How strongly is ²⁰²Hg–²⁰Ne bound?

Let ρ = r/(4 Å) > 0 be the scaled separation in ²⁰²Hg–²⁰Ne, and u = 1/ρ. At rotational quantum number J, in cm⁻¹,

H = −B d²/dρ² + BJ(J + 1)u² + V, B = 0.05792, V = −25.5u⁶ − 126.1u⁸ + 116.3u¹⁰.

B belongs to the reduced mass 18.19 daltons. V was fitted to counterpoise-corrected CCSD(T) energies in a diffuse triple-zeta basis from 3.6 to 8.1 Å (rms error 1% of the depth), so its coefficients are not the true long-range constants. The rounded numbers define H, whose continuum starts at 0.

Bound the lowest energy E at J = 0, and find the highest J at which H has a negative eigenvalue. All claims are about this model, not about experiment.

Bounds, including the tabulated min U and any figure marked "at least" or "at most", are rounded outwards (lower ones down, upper ones up). The percentages below come from the printed numbers.

V is lowest at u = 0.9995 (r = 4.002 Å), so E ≥ −35.301. The harmonic quantum there is 17.42. For any W(u), H = B(−d/dρ + W)(d/dρ + W) + U at J = 0, with U = V − 0.05792(W² + u² dW/du), so E ≥ min U. The wall 116.3u¹⁰ keeps U bounded below only if W has degree at most 5, with a top coefficient of at most 44.9 in size. With a constant and one power, the bounds and their slack (the distance to the best upper bound below, −27.18742) are:

W | min U | slack/zero-point energy (8.11)
24 − 25u | −34.0 | 84%
23.6 − 25u² | −32.6 | 67%
23 − 25u³ | −31.2 | 49%
22.6 − 25u⁴ | −29.9 | 33%
22.2 − 25u⁵ | −28.6 | 17%

The best of these has U ≈ −28.545 + 64.291u⁵ − 18.260u⁶ − 126.100u⁸ + 80.100u¹⁰, with minima −28.55 at u = 0 and −28.52 at u = 1. Each row below adds the power for which the search found the highest bound (the time is for its last solution alone):

added | W | min U | slack | time
u³ | 18.8053 + 20.329u³ − 42.6078u⁵ | −27.1956 | 0.10% | 300 ms
u² | 20.8953 − 10.6284u² + 31.0689u³ − 44.81006u⁵ | −27.1915 | 0.050% | 800 ms
u⁴ | 21.66645 − 15.9602u² + 38.953u³ − 3.6161u⁴ − 44.5186u⁵ | −27.1903 | 0.036% | 100 ms
u | −14.21779 + 196.6256u − 437.37829u² + 482.06915u³ − 232.65207u⁴ + 2.07783u⁵ | −27.18759 | 0.0021% | 200 ms

From above, ρ^145 exp(−140.3ρ) has ⟨uⁿ⟩ = 280.6ⁿ(290 − n)!/290!. Its kinetic energy is 3.945 and ⟨V⟩ = −22.044 − 106.790 + 97.862, so E ≤ −27.02. With the same exponential, Ritz's method gives −27.1816 with ρ^144 to ρ^147, −27.18739 with ρ^142 to ρ^151 and −27.18742 with ρ^135 to ρ^164. The dissociation energy of ²⁰²Hg–²⁰Ne thus lies in [27.18742, 27.18759] cm⁻¹, at least 77.0% of the well's depth. The harmonic level, min V plus half the quantum or −26.591, is too high by at least 0.59.

Rotation unbinds the pair once 0.05792J(J + 1) + U/u² ≥ 0 everywhere. With W = 0, V/u² ≥ −36.487, which rules out J ≥ 25. With W = 22.6u − 29u⁵,

U/u² ≈ −30.8922 + 58.8199u⁴ − 126.1000u⁶ + 67.5893u⁸ ≥ −30.8923,

and 0.05792·23·24 = 31.97184 rules out J ≥ 23. At J = 22, 60 powers of ρ give an energy of at most −0.622. So the last bound rotational level of ²⁰²Hg–²⁰Ne has J = 22.

Gaps and ratios use the printed bounds unless stated. Intermediate decimals and uncertified values are each rounded from full precision, but the harmonic level uses the printed min V and quantum. The final lower bound is that of the W with 6 adjustable terms.